Two-sided bounds on the three lowest Pᵉ levels of charges −2/3, −1/3, +1 with masses 1, 4, ∞

Particles 1, 2 and 3 have charges −2/3, −1/3, +1 and masses 1, 4, ∞, and move in continuous space. With ħ = 1,
H = p₁²/2 + p₂²/8 − 2/(3r₁) − 1/(3r₂) + 2/(9r₁₂),
where r₁ and r₂ are measured from particle 3.
The Pᵉ sector has L = 1 and even parity. It has no s orbitals, so its continuum starts at E∞ = −1/18, the 2p energy of the pair (1, 3). The pair (2, 3) has the same energy. Enclose its lowest levels E₁ ≤ E₂ ≤ E₃, relative to the binding energies Bₖ = E∞ − Eₖ.

Bounds and the final ranges are rounded outwards (lower ends down, upper ends up). Gaps, shortfalls and percentages come from the printed numbers, unless stated otherwise.

Dropping the repulsion. Removing the positive term 2/(9r₁₂) lowers every level and leaves the hydrogenic energies −2/(9n₁²) − 2/(9n₂²), of which those with both particles above 2p lie in the continuum. So E₁ ≥ −0.111112 (2p2p), E₂ ≥ −0.080247 (2p3p), E₃ ≥ −0.080247 (3p2p) and E₄ ≥ −0.069445 (2p4p). Particle 1's orbital is named first, and the two are coupled to L = 1. The radial functions begin 2p ∝ r₁ exp(−(1/3)r₁), 3p ∝ r₁(1 − (1/9)r₁) exp(−(2/9)r₁), 2p ∝ r₂ exp(−(2/3)r₂), 3p ∝ r₂(1 − (2/9)r₂) exp(−(4/9)r₂) and 4p ∝ r₂(1 − (1/3)r₂ + (1/45)r₂²) exp(−(1/3)r₂).

Bazley's projection. Part of the repulsion can be put back: summed over the lowest j of these states, Cauchy–Schwarz gives 1/r₁₂ ≥ Σ |m⟩(D⁻¹)ₘₙ⟨n| with Dₘₙ = ⟨m|r₁₂|n⟩. For 2p2p, 2p3p, 3p2p and 2p4p,
D ≈ [8.50, −0.730, −2.44, −0.262; −0.730, 12.2, −0.133, −2.24; −2.44, −0.133, 19.2, −0.0546; −0.262, −2.24, −0.0546, 19.0],
(2/9)D⁻¹ ≈ [0.0273, 0.00178, 0.00349, 5.97e-4; 0.00178, 0.0187, 3.63e-4, 0.00223; 0.00349, 3.63e-4, 0.0120, 1.25e-4; 5.97e-4, 0.00223, 1.25e-4, 0.0120],
whose diagonal keeps 87%, 88%, 81% and 86% of their mean repulsions 0.0314, 0.0212, 0.0149 and 0.0139. Adding such a matrix, unrounded, to the j energies and diagonalizing gives the bounds below, for some of the j tried. States left out keep their energies, and are named in brackets where they set a bound.
j | up to | E₁ ≥ | E₂ ≥ | E₃ ≥ | E₄ ≥
1 | 2p2p | −0.084977 | −0.080247 (2p3p) | −0.080247 (3p2p) | −0.069445 (2p4p)
2 | 2p3p | −0.084950 | −0.080247 (3p2p) | −0.069445 (2p4p) | −0.069445 (4p2p)
3 | 3p2p | −0.084684 | −0.069445 (2p4p) | −0.069445 (4p2p) | −0.067584
4 | 2p4p | −0.084677 | −0.069445 (4p2p) | −0.067584 | −0.064445 (2p5p)
5 | 4p2p | −0.084591 | −0.067833 | −0.064445 (2p5p) | −0.064445 (5p2p)
6 | 2p5p | −0.084588 | −0.067833 | −0.064445 (5p2p) | −0.062587
7 | 5p2p | −0.084550 | −0.067815 | −0.062653 | −0.062058
18 | 2p11p | −0.084496 | −0.067784 | −0.062649 | −0.062054

Temple and Lehmann. Take the bound on E₄ as ρ = −0.062054. No level lies between E₃ and ρ, so (H − E₃)(H + 0.062054) ≥ 0. Any ψ with ⟨H⟩ < −0.062054 and variance σ² then gives E₃ ≥ ⟨H⟩ − σ²/(−0.062054 − ⟨H⟩). Temple's bound uses the third Rayleigh–Ritz function, and Lehmann's the function that maximizes the right-hand side, among
ψ = AP(Ω) exp(−0.333r₁ − 0.14r₂) + AP(Ω − 1) exp(−0.14r₁ − 0.67r₂) + AP(Ω − 2) exp(−0.38r₁ − 0.38r₂),
where wⱼ = xⱼ + iyⱼ, A = w₁z₂ − z₁w₂, and each P(n) is any polynomial of degree n in r₁, r₂, r₁₂ (absent for n < 0). For φ = A exp(−0.333r₁ − 0.14r₂), with θᵢ the angle at particle i,
Hφ/φ ≈ −0.0578945 − 6.67e-4/r₁ − 0.263/r₂ + 2/(9r₁₂),
[H, r₁₂]φ/φ ≈ −2.5/r₁₂ + 0.333 cos θ₁ + 0.035 cos θ₂,
so a factor 1 + (4/45)r₁₂ cancels φ's pole at r₁₂ = 0. The table gives the Ritz upper bound, that function's variance, the two lower bounds, and the gap from Lehmann to Ritz.
Ω | terms | Ritz | σ² | Temple | Lehmann | gap/B₃ | seconds
1 | 5 | −0.0585 | 1.28e-5 | – | – | – | 0.01
2 | 15 | −0.0617 | 7.20e-6 | – | – | – | 0.03
3 | 34 | −0.0621138 | 4.80e-6 | −0.143 | −0.0676 | 0.82 | 0.06
4 | 65 | −0.0622764 | 3.84e-7 | −0.0641 | −0.06270 | 0.063 | 0.1
5 | 111 | −0.0622843 | 2.30e-8 | −0.062385 | −0.062310 | 0.0038 | 0.4
6 | 175 | −0.06228457 | 6.90e-10 | −0.0622876 | −0.0622858 | 1.8e-4 | 1
7 | 260 | −0.062284578 | 5.95e-11 | −0.06228484 | −0.06228474 | 2.4e-5 | 3
Up to Ω = 2 the Ritz value exceeds −0.062054, so no lower bound is given. Interval arithmetic certifies −0.06228474 ≤ E₃ ≤ −0.062284578, and the upper bound gives the scale B₃ ≈ 0.006729.

What mattered for E₃. With the space at Ω = 5 restricted in one way at a time, the unrounded bounds lie this far from the unrounded Ritz value at Ω = 7, in units of B₃:
restriction | terms | Ritz above | Lehmann below
full space | 111 | 4.0e-5 | 0.0037
without exp(−0.14r₁ − 0.67r₂) | 76 | 0.30 | – (Ritz above ρ)
without exp(−0.38r₁ − 0.38r₂) | 91 | 5.6e-4 | 0.054
no r₁₂ in P | 46 | 0.015 | 0.75
even powers of r₁₂ in P | 69 | 0.0011 | 0.61
P linear in r₁₂ | 77 | 5.5e-5 | 0.013
P quadratic in r₁₂ | 96 | 4.1e-5 | 0.0040
exact cusps for each exponential | 66 | 0.0018 | 0.12

Level 2. The lower bound on E₃, rounded down, now serves as ρ = −0.06229, with
ψ = AP(Ω) exp(−0.333r₁ − 0.19r₂) + AP(Ω − 1) exp(−0.19r₁ − 0.67r₂) + AP(Ω − 2) exp(−0.65r₁ − 0.65r₂). Its first term has Hφ/φ ≈ −0.059957 − 6.67e-4/r₁ − 0.238/r₂ + 2/(9r₁₂).
Ω | terms | Ritz | σ² | Temple | Lehmann | gap/B₂ | seconds
1 | 5 | −0.062 | 2.69e-5 | – | – | – | 0.02
2 | 15 | −0.0666 | 4.97e-5 | −0.079 | −0.0709 | 0.36 | 0.03
3 | 34 | −0.067357 | 2.77e-6 | −0.06791 | −0.06751 | 0.013 | 0.08
4 | 65 | −0.0673829 | 2.57e-7 | −0.067434 | −0.0673917 | 7.4e-4 | 0.2
5 | 111 | −0.06738377 | 6.61e-9 | −0.0673851 | −0.06738444 | 5.7e-5 | 0.5
6 | 175 | −0.067383789 | 8.10e-10 | −0.06738395 | −0.06738390 | 9.4e-6 | 1
7 | 260 | −0.067383790 | 1.76e-10 | −0.067383825 | −0.067383814 | 2.0e-6 | 3
Up to Ω = 1 the Ritz value exceeds −0.06229, so no lower bound is given. At Ω = 2, by the unrounded values, Lehmann gives up about 0.0019 in ⟨H⟩ to cut σ² from 4.97e-5 to 1.47e-5. So −0.067383814 ≤ E₂ ≤ −0.067383790, and the upper bound gives the scale B₂ ≈ 0.01183.

A certificate of 9 terms:
ψ = (1 + 0.055r₁₂ − 0.00232r₂r₁₂) A exp(−0.333r₁ − 0.19r₂) + (19.3 − 0.132r₂ − 2.05r₁ + 1.11r₁₂ − 0.0796r₁r₁₂) A exp(−0.19r₁ − 0.67r₂) + (0.854r₁₂) A exp(−0.65r₁ − 0.65r₂)
has ⟨H⟩ ≈ −0.067078 and σ² ≈ 3.27e-6. Subtracting 3.27e-6/0.004788 gives E₂ ≥ −0.06777, which is 0.033 B₂ short of the upper bound. Refitting without each term in turn, with unrounded coefficients, multiplies the shortfall by 1.6, 1.2, 1.1, 5.1, 1.1, 7.3, 6.0, 11, 1.3.

Uncertified moments of three trial functions for E₂, where a cusp is the mean logarithmic slope of ψ/A at contact:
function | Ritz, Ω = 2 | Lehmann, Ω = 2 | Ritz, Ω = 7
⟨r₁⟩ | 21.04 | 14.20 | 25.82
⟨r₂⟩ | 3.922 | 8.686 | 3.892
⟨r₁₂⟩ | 21.65 | 18.77 | 26.35
⟨1/r₁₂⟩ | 0.06246 | 0.06425 | 0.04909
cusp in r₁ (Kato's value: −1/3) | −0.1712 | −0.3272 | −0.3333
cusp in r₂ (Kato's value: −2/3) | −0.6691 | −0.6666 | −0.6666
cusp in r₁₂ (Kato's value: 4/45) | 0.0151 | 0.0435 | 0.0879

Level 1. The lower bound on E₂, rounded down, now serves as ρ = −0.0674, with
ψ = AP(Ω) exp(−0.333r₁ − 0.68r₂) + AP(Ω − 1) exp(−0.45r₁ − 0.67r₂) + AP(Ω − 1) exp(−1.2r₁ − 1.2r₂). Its first term has Hφ/φ ≈ −0.11324 − 6.67e-4/r₁ + 0.00667/r₂ + 2/(9r₁₂).
Ω | terms | Ritz | σ² | Temple | Lehmann | gap/B₁ | seconds
0 | 1 | −0.079 | 2.64e-4 | −0.102 | −0.102 | 0.83 | 0.01
1 | 6 | −0.083145 | 1.57e-5 | −0.08415 | −0.08352 | 0.014 | 0.02
2 | 18 | −0.08325927 | 1.17e-6 | −0.083334 | −0.083291 | 0.0011 | 0.05
3 | 40 | −0.08326336 | 5.09e-8 | −0.0832666 | −0.0832650 | 5.9e-5 | 0.1
4 | 75 | −0.08326352 | 3.57e-9 | −0.08326375 | −0.08326367 | 5.4e-6 | 0.2
5 | 126 | −0.083263525 | 8.73e-10 | −0.083263581 | −0.083263550 | 9.0e-7 | 0.7
6 | 196 | −0.083263526357 | 9.59e-11 | −0.0832635325 | −0.0832635293 | 1.1e-7 | 2
So −0.0832635293 ≤ E₁ ≤ −0.083263526357, and the upper bound gives the scale B₁ ≈ 0.02771.

A certificate of 8 terms:
ψ = (1 − 0.0735r₁ + 0.00178r₁r₂ − 0.00271r₂r₁₂) A exp(−0.333r₁ − 0.68r₂) + (−1.12 − 0.0673r₁ − 0.0125r₁₂ + 0.00285r₂r₁₂) A exp(−0.45r₁ − 0.67r₂)
has ⟨H⟩ ≈ −0.083189 and σ² ≈ 4.40e-6. Subtracting 4.40e-6/0.015789 gives E₁ ≥ −0.08347, which is 0.0075 B₁ short of the upper bound. Refitted without each term in turn, the shortfall grows by factors of 2.7, 5.1, 2.4, 3.7, 3.3, 2.4, 2.9, 2.2.

Lehmann's bound on E₁ at Ω = 5, with other proved values of ρ, each rounded down, and its shortfall from the upper bound −0.083263526357:
level that ρ bounds, and how | ρ | E₁ ≥ | shortfall/B₁
E₂, no repulsion | −0.08025 | −0.083263660 | 4.8e-6
E₂, Bazley, j = 18 | −0.0678 | −0.083263551 | 8.9e-7
E₂, as above | −0.0674 | −0.083263550 | 8.5e-7
Lehmann's method can also skip a level. Bazley gives E₃ ≥ −0.0627, and if (H − E)(H + 0.0627) is negative on a two-dimensional space, then two levels lie in between, so E₁ > E. At Ω = 5 that gives E₁ ≥ −0.083263544, and cuts the shortfall from 8.5e-7 to 6.4e-7 B₁.

Bazley's slack. At j = 18, with an eigenvector of about 0.969 2p2p − 0.23 3p2p − 0.073 2p3p − 0.050 4p2p + …, the bound E₁ ≥ −0.084496 falls short of the best upper bound by 0.044 B₁. By the unrounded bounds, adding the single state 3p3p recovers 0.28% of the shortfall, 3d3d 7.3%, 3p4p 0.050%, 3d4d 1.0%, 4p3p 0.050% and 4d3d 0.99%. These gains needn't add, and these states together recover 12%.

What follows. Far out, particle 2 feels −1/(9r) and has reduced mass 4, so B = 0.0246913580…/ν² defines an effective quantum number ν. Particle 1 doesn't stay in its 2p orbital, of mean radius 7.50, in E₂ (⟨r₁⟩ ≈ 25.8) and E₃ (⟨r₁⟩ ≈ 35.5), so ν isn't given there. The last 3 columns show how far each lower bound falls short of the best upper one, divided by that level's scale.
k | Bₖ | ν | no repulsion | Bazley | Lehmann
1 | 0.027707970801 to 0.027707973745 | 0.943 to 0.944 | 1.0 | 0.044 | 1.1e-7
2 | 0.011828234 to 0.011828259 | – | 1.1 | 0.034 | 2.0e-6
3 | 0.006729022 to 0.006729185 | – | 2.7 | 0.054 | 2.4e-5